Casimir bounds for spins 1 on a pentagonal bipyramid

All 7 sites have spin s = 1. H = Σ J Sᵢ·Sⱼ over 15 bonds:
J = 1 on 1–2, 1–5, 1–6, 1–7, 2–3, 2–6, 2–7, 3–4, 3–6, 3–7, 4–5, 4–6, 4–7, 5–6, 5–7
Bound E₀, the lowest of its 2187 energies, by splitting H into solvable pieces.

Bounds are rounded outwards (lower ones down, upper ones up). Gaps, the slack and its shares come from the printed numbers.

If H is a sum of pieces, E₀ is at least the sum of their lowest eigenvalues. S(A) sums the spins on the sites A, so S(A)² = Σ s(s+1) + 2Σ Sᵢ·Sⱼ. Two such spins of sizes a and b, coupled to c (written a ⊗ b → c), have S(A)·S(B) = [c(c+1) − a(a+1) − b(b+1)]/2. Images are under the 20 symmetries generated by (2 5)(3 4), (6 7) and (1 2 3 4 5).

Minimizing each bond, E₀ ≥ −15×1×(1 + 1) = −30. That would need S₆·S(1…5) = −5×2 = −10, below its minimum −6.

A star is a site with some of its neighbours. A linear program shares the couplings among stars:
  0.5 S₆·S(1…5) ≥ −0.5×1×(5 + 1) = −3; likewise S₇·S(1…5)
  0.5 S₁·S(2,5,6,7) ≥ −0.5×1×(4 + 1) = −2.5; likewise S₂·S(1,3,6,7), S₃·S(2,4,6,7), S₄·S(3,5,6,7) and S₅·S(1,4,6,7)
Pairs in several pieces get their full J: 2×0.5 = 1 on 1–2, 1–6 (and pairs equivalent by symmetry). So E₀ ≥ −2×3 − 5×2.5 = −18.5. No weights do better: ⟨Sᵢ·Sⱼ⟩ = −1.3 on 1–2, 1–5, 2–3, 3–4, 4–5; −1.2 on 1–6, 1–7, 2–6, 2–7, 3–6, 3–7, 4–6, 4–7, 5–6, 5–7 obeys all such inequalities at this energy. But it makes S(1,2,6)² = 6 + 2×(−1.3 − 2×1.2) = −1.4, below its minimum 0.

Adding triangles:
  0.25 S(1,2,6)² ≥ 0 [10 images]
Pairs in several pieces get their full J: 2×0.5 = 1 on 1–2, 1–6 (and pairs equivalent by symmetry). Subtract the squares' s(s+1) terms, 7.5×2 = 15. So E₀ ≥ −15. Bicliques such as S(6,7)·S(1…5) gain nothing.

S(A)², S(B)² and S(A)·S(B) commute, so mixed pieces are solvable too, bonded or not:
  S₆·S(1…5) + 0.2 S(1…5)² is least at 1 ⊗ 2 → 1: (−3) + 0.2×6 = −1.8 [2 images]
  −0.4 S₁·S(3,4) + 0.1 S(3,4)² is least at 1 ⊗ 2 → 3: −0.4×2 + 0.1×6 = −0.2 [5 images]
Pairs in several pieces get their full J: 2×0.4 + 0.2 = 1 on 1–2; 2×0.4 − 2×0.4 = 0 on 1–3 (and pairs equivalent by symmetry). Subtract the squares' s(s+1) terms, 3×2 = 6. So E₀ ≥ −2×1.8 − 5×0.2 − 6 = −10.6.

Any state's mean energy bounds E₀ from above. A collinear state with 2, 3, 5 down frustrates 1–6, 1–7, 2–3, 4–6, 4–7 and gives −10×1 + 5×1 = −5. In a coupled state Sᵢ acts as gᵢS(A) (projection theorem), with g = 1 at first. Joining A to B adds the energy K times the product S(A)·S(B), where K = Σ J gᵢgⱼ over the bonds between them:
  Align S(1,4) to 2: g = 1/2.
  Align S(2,5) to 2: g = 1/2.
  Align S(6,7) to 2: g = 1/2.
  S₃ with S(6,7), 1 ⊗ 2 → 1: product (2 − 2 − 6)/2 = −3, K = 2×1×(1/2) = 1, energy −3; g scales by (2 − 3)/2 = −1/2 and 3/2.
  S(2,5) with S(3,6,7), 2 ⊗ 1 → 2: product (6 − 6 − 2)/2 = −1, K = 1×(−1/2)×(1/2) + 4×1×(1/2)×(3/4) = 1.25, energy −1.25; g scales by (6 − 1)/6 = 5/6 and 1/6.
  S(1,4) with S(2,3,5,6,7), 2 ⊗ 2 → 0: product (0 − 6 − 6)/2 = −6, K = 3×1×(5/12)×(1/2) + 4×1×(1/8)×(1/2) + 1×(−1/12)×(1/2) = 5/6, energy −5.
So E₀ ≤ −3 − 1.25 − 5 = −9.25, with S = 0.

method | certified E₀ | relative gap to −9.9208
15 bonds | ≥ −30.0000 | 202%
+ 107 stars | ≥ −18.5000 | 86%
+ 10 triangles | ≥ −15.0000 | 51%
+ 41 bicliques | ≥ −15.0000 | 51%
7 pieces as above | ≥ −10.6000 | 6.8%
SDP, ⟨O†O⟩ ≥ 0 for O linear in the spins (4 moments, <0.1 s) | ≥ −13.6181 | 37%
SDP, O quadratic (29 moments, <0.1 s) | ≥ −10.3854 | 4.7%
collinear | ≤ −5.0000 | 50%
coupled | ≤ −9.2500 | 6.8%
diagonalization (blocks ≤ 105, <0.1 s) | −9.9209 to −9.9208 | 0

Uncertified ⟨Sᵢ·Sⱼ⟩, averaged over images, in one of the degenerate ground states (coupled state in brackets): −0.784 (−0.650) on 1–2, −0.600 (−0.600) on 1–6. The last split's slack, −9.9208 + 10.6 = 0.6792, divides among its pieces by how far their means in that state (from unrounded correlations) exceed their minima:
piece | mean | minimum | share with images
−0.4 S₁·S(3,4) + 0.1 S(3,4)² | −0.064 | −0.2 | 100%
S₆·S(1…5) + 0.2 S(1…5)² | −1.8 | −1.8 | 0%

Diagonalization finds S = 0 for the ground state. It puts other total spins, led by 1, above −9.6181, so at least 0.3027 higher.